Weighted cluster bounds for the t–Jz model on the stub chain at n = 1/2

Spin-½ electrons move on an infinite one-dimensional lattice with sites A, B and C in each cell, and the operators c are projected so that no site is doubly occupied. Each cell's bonds, with the far end's cell offset in brackets, are of two types:
  α (backbone): A–B, B–A(1)
  β (stubs): A–C
Coordination numbers are 3 for A, 2 for B, and 1 for C.

  H = Σ_bonds [−t T_ij + Jz(Sᶻ_i Sᶻ_j − (1/4) n_i n_j)],

with T_ij = Σ_σ (c†_iσ c_jσ + h.c.), n_i = n_i↑ + n_i↓ and S_i the spin at i. Here t = 1 and Jz = 1. There are n = 1/2 electrons per site, or 3/2 per cell, with any magnetization, and e is the ground-state energy per site. How well do clusters of 2 to 10 sites bound e from below?

Bounds are rounded outwards (lower ones down, upper ones up). Unless stated otherwise, gaps and percentages come from the printed numbers.

Single bonds. First write H as a sum of two-site operators h.
  α, 2 per cell (1 = A, 2 = B): h = −T_12 + Sᶻ_1 Sᶻ_2 − 0.25 n_1 n_2. With N = 0 to 2 electrons the lowest levels are 0, −1 and −0.5.
  β, 1 per cell (1 = A, 2 = C): the same h as α.
The minima add, so e ≥ [2 × (−1) − 1]/3 = −1.0000.

Upper bounds come from trial states. Uncorrelated sites, filled at random, have energy −0.0625. A Fermi sea with one fixed spin direction on each site (a net spin of 0.25 per site) gives e ≤ −0.6078. Matrix-product states of bond dimension 16, 40 and 100 give e ≤ −0.6793, −0.6799 and −0.6800. A gap is the distance from a lower bound to −0.6800, relative to the energy −0.0625 + 0.6800 = 0.6175 gained over the uncorrelated sites.

Anderson's clusters. Averaging a ground state over the lattice's symmetries keeps its energy and gives equivalent terms equal means. So if a cluster operator h has the same total coefficient, for each type of term, as one cell of H − μ Σ n_i, then 3e − 1.5μ = ⟨h⟩, which is at least the lowest level λ of h over all sectors of particle number and Sᶻ. Each bound has its own best μ, and a cluster's means refer to a mixture of the lowest states of h with the right density. The table gives the lower bound on e when each total is shared equally, and when the shares are optimized. Sites are named by position, so B1 is site B of cell 1.
row | sites | shape | bonds | largest sector | equal weights | optimized | gap | seconds
(a) | A0 B0 C0 | path | 1α 1β | 6 | −0.8010 | −0.8010 | 20% | <0.1
(b) | B0 A1 B1 C1 | star | 2α 1β | 12 | −0.7547 | −0.7547 | 12% | <0.1
(c) | A0 B0 C0 A1 C1 | path | 2α 2β | 30 | −0.7453 | −0.7453 | 11% | <0.1
(d) | A0 B0 A1 B1 C1 | tree | 3α 1β | 30 | −0.7394 | −0.7173 | 6.0% | 0.1
(e) | A0 B0 C0 A1 B1 C1 | tree | 3α 2β | 90 | −0.7299 | −0.7147 | 5.6% | 0.3
(f) | A0 B0 A1 B1 C1 A2 | tree | 4α 1β | 90 | −0.7749 | −0.7099 | 4.8% | 0.2
(g) | B0 A1 B1 C1 A2 B2 C2 | tree | 4α 2β | 210 | −0.7064 | −0.6994 | 3.1% | 0.3
(h) | A0 B0 C0 A1 B1 C1 A2 C2 | tree | 4α 3β | 560 | −0.7188 | −0.7045 | 4.0% | 1
(i) | A0 B0 A1 B1 C1 A2 B2 C2 | tree | 5α 2β | 560 | −0.7258 | −0.6987 | 3.0% | 2
(j) | A0 B0 C0 A1 B1 C1 A2 B2 C2 | tree | 5α 3β | 1680 | −0.7068 | −0.6950 | 2.4% | 6
(k) | A0 B0 A1 B1 C1 A2 B2 C2 A3 | tree | 6α 2β | 1680 | −0.7327 | −0.6947 | 2.4% | 4
(l) | B0 A1 B1 C1 A2 B2 C2 A3 B3 C3 | tree | 6α 3β | 4200 | −0.7019 | −0.6909 | 1.8% | 18
With equal weights (f), (h), (i), (j) and (k) each lose to some smaller cluster. Optimized, (g) with 7 sites beats every equal-weight row.

Number the sites as listed, from 1. Row (d) has bonds α 12 23 34, β 35. Its optimized weights, at μ = −0.3, round to
  h = −0.43 T_12 − 0.9 T_23 − 0.67 T_34 − T_35 + 0.96 Sᶻ_1 Sᶻ_2 + 0.97 Sᶻ_2 Sᶻ_3 + 0.07 Sᶻ_3 Sᶻ_4 + Sᶻ_3 Sᶻ_5 − 0.25 n_1 n_2 − 0.13 n_2 n_3 − 0.12 n_3 n_4 − 0.25 n_3 n_5 + 0.18 n_1 + 0.12 n_3 + 0.31 n_2 − 0.01 n_4 + 0.3 n_5.
With 0, 1, 2, … electrons the lowest levels are about 0.00, −1.35, −1.699, −1.704, −1.51, −0.60. The proved minimum gives e ≥ [−1.7040 − 0.3 × 1.5]/3 = −0.7180. A separate certificate, not shown, has less rounded coefficients, and its own minimum over all particle numbers gives −0.7173.

Row (e) has bonds α 12 24 45, β 13 46. Its optimized weights, at μ = −0.32, round to
  h = −0.42 T_12 − 0.88 T_24 − 0.7 T_45 − 0.11 T_13 − 0.89 T_46 + 1.01 Sᶻ_1 Sᶻ_2 + 1.06 Sᶻ_2 Sᶻ_4 − 0.07 Sᶻ_4 Sᶻ_5 + 0.82 Sᶻ_1 Sᶻ_3 + 0.18 Sᶻ_4 Sᶻ_6 − 0.19 n_1 n_2 − 0.1 n_2 n_4 − 0.21 n_4 n_5 − 0.04 n_1 n_3 − 0.21 n_4 n_6 + 0.27 n_1 + 0.05 n_4 + 0.28 n_2 + 0.04 n_5 + 0.13 n_3 + 0.19 n_6.
The levels are about 0.00, −1.34, −1.662, −1.664, −1.663, −1.52, −0.58. The proved minimum gives e ≥ [−1.6641 − 0.32 × 1.5]/3 = −0.7147.

Row (f) has bonds α 12 23 34 46, β 35. Its optimized weights, at μ = −0.26, round to
  h = −0.48(T_12 + T_46)/2 − 1.52(T_23 + T_34)/2 − T_35 + 1.16(Sᶻ_1 Sᶻ_2 + Sᶻ_4 Sᶻ_6)/2 + 0.84(Sᶻ_2 Sᶻ_3 + Sᶻ_3 Sᶻ_4)/2 + Sᶻ_3 Sᶻ_5 − 0.35(n_1 n_2 + n_4 n_6)/2 − 0.15(n_2 n_3 + n_3 n_4)/2 − 0.25 n_3 n_5 + 0.22(n_1 + n_6)/2 + 0.04 n_3 + 0.26(n_2 + n_4)/2 + 0.26 n_5.
The levels are about 0.00, −1.37, −1.68, −1.740, −1.738, −1.60, −0.72. The proved minimum gives e ≥ [−1.7400 − 0.26 × 1.5]/3 = −0.7100. A separate certificate with less rounded coefficients gives −0.7099.

Row (k) has bonds α 12 23 34 46 67 79, β 35 68. In its certificate, at μ = −0.31, h is the sum over rows of the coefficient times the average of the operators.
operators | equal share | mean at equal shares (uncertified) | optimized coefficient, rounded
T_ij on α bonds, total −2:
  T_12, T_79 | 1/3 | 0.89 | −0.17
  T_23, T_67 | 1/3 | 0.40 | −0.72
  T_34, T_46 | 1/3 | 0.46 | −1.11
Sᶻ_i Sᶻ_j on α bonds, total 2:
  Sᶻ_1 Sᶻ_2, Sᶻ_7 Sᶻ_9 | 1/3 | −0.01 | 0.31
  Sᶻ_2 Sᶻ_3, Sᶻ_6 Sᶻ_7 | 1/3 | −0.06 | 0.26
  Sᶻ_3 Sᶻ_4, Sᶻ_4 Sᶻ_6 | 1/3 | −0.07 | 1.43
n_i n_j on α bonds, total −0.5:
  n_1 n_2, n_7 n_9 | 1/3 | 0.06 | −0.14
  n_2 n_3, n_6 n_7 | 1/3 | 0.28 | −0.11
  n_3 n_4, n_4 n_6 | 1/3 | 0.31 | −0.25
n_i on A, total 0.31:
  n_1, n_9 | 1/2 | 0.48 | 0.09
  n_3, n_6 | 1/2 | 0.59 | 0.22
n_i on B, total 0.31:
  n_2, n_7 | 2/3 | 0.53 | 0.11
  n_4 | 1/3 | 0.60 | 0.2
The terms that leave no choice add −(T_35 + T_68)/2 + (Sᶻ_3 Sᶻ_5 + Sᶻ_6 Sᶻ_8)/2 − 0.25(n_3 n_5 + n_6 n_8)/2 + 0.31(n_5 + n_8)/2.
The levels are about 0.00, −0.86, −1.42, −1.57, −1.619, −1.619, −1.590, −1.47, −1.14, −0.57. The proved minimum gives e ≥ [−1.6195 − 0.31 × 1.5]/3 ≥ −0.6949. A separate certificate with less rounded coefficients gives −0.6947. Equal weights let ⟨T_12⟩ exceed ⟨T_23⟩ by 0.49, and the optimum brings both to about 0.56.

Reweighting (k) gains 0.0380, or 72% of its gap at equal weights. By the unrounded bounds of separate runs, reweighting only T_ij gives 94% of that gain, only n_i n_j gives 48%, only Sᶻ_i Sᶻ_j gives 36% and only n_i gives 10%. Reweighting all but T_ij gives 82%, all but n_i n_j gives over 99%, all but Sᶻ_i Sᶻ_j gives 97% and all but n_i gives over 99%.

The gap 0.0147 of (k) splits among the terms of H by the difference of their uncertified means:
term | coefficient per site | mean in the bound | in the best trial state | part of the gap
T_ij on α bonds | −2/3 | 0.56339 | 0.53874 | 0.01643
T_ij on β bonds | −1/3 | 0.68061 | 0.68377 | −0.00105
Sᶻ_i Sᶻ_j on α bonds | 2/3 | −0.04802 | −0.04842 | −0.00027
n_i n_j on α bonds | −1/6 | 0.23775 | 0.24784 | −0.00168
Sᶻ_i Sᶻ_j on β bonds | 1/3 | −0.03001 | −0.02795 | 0.00069
n_i n_j on β bonds | −1/12 | 0.12693 | 0.12066 | 0.00052
These approximate parts add up to 0.01464.

Result: −0.6909 ≤ e ≤ −0.6800, a gap of 1.8%. The lower bound comes from row (l), by a separate certificate that is not shown. The best mean-field energy found, −0.6078, is too high by 0.0722 to 0.0831.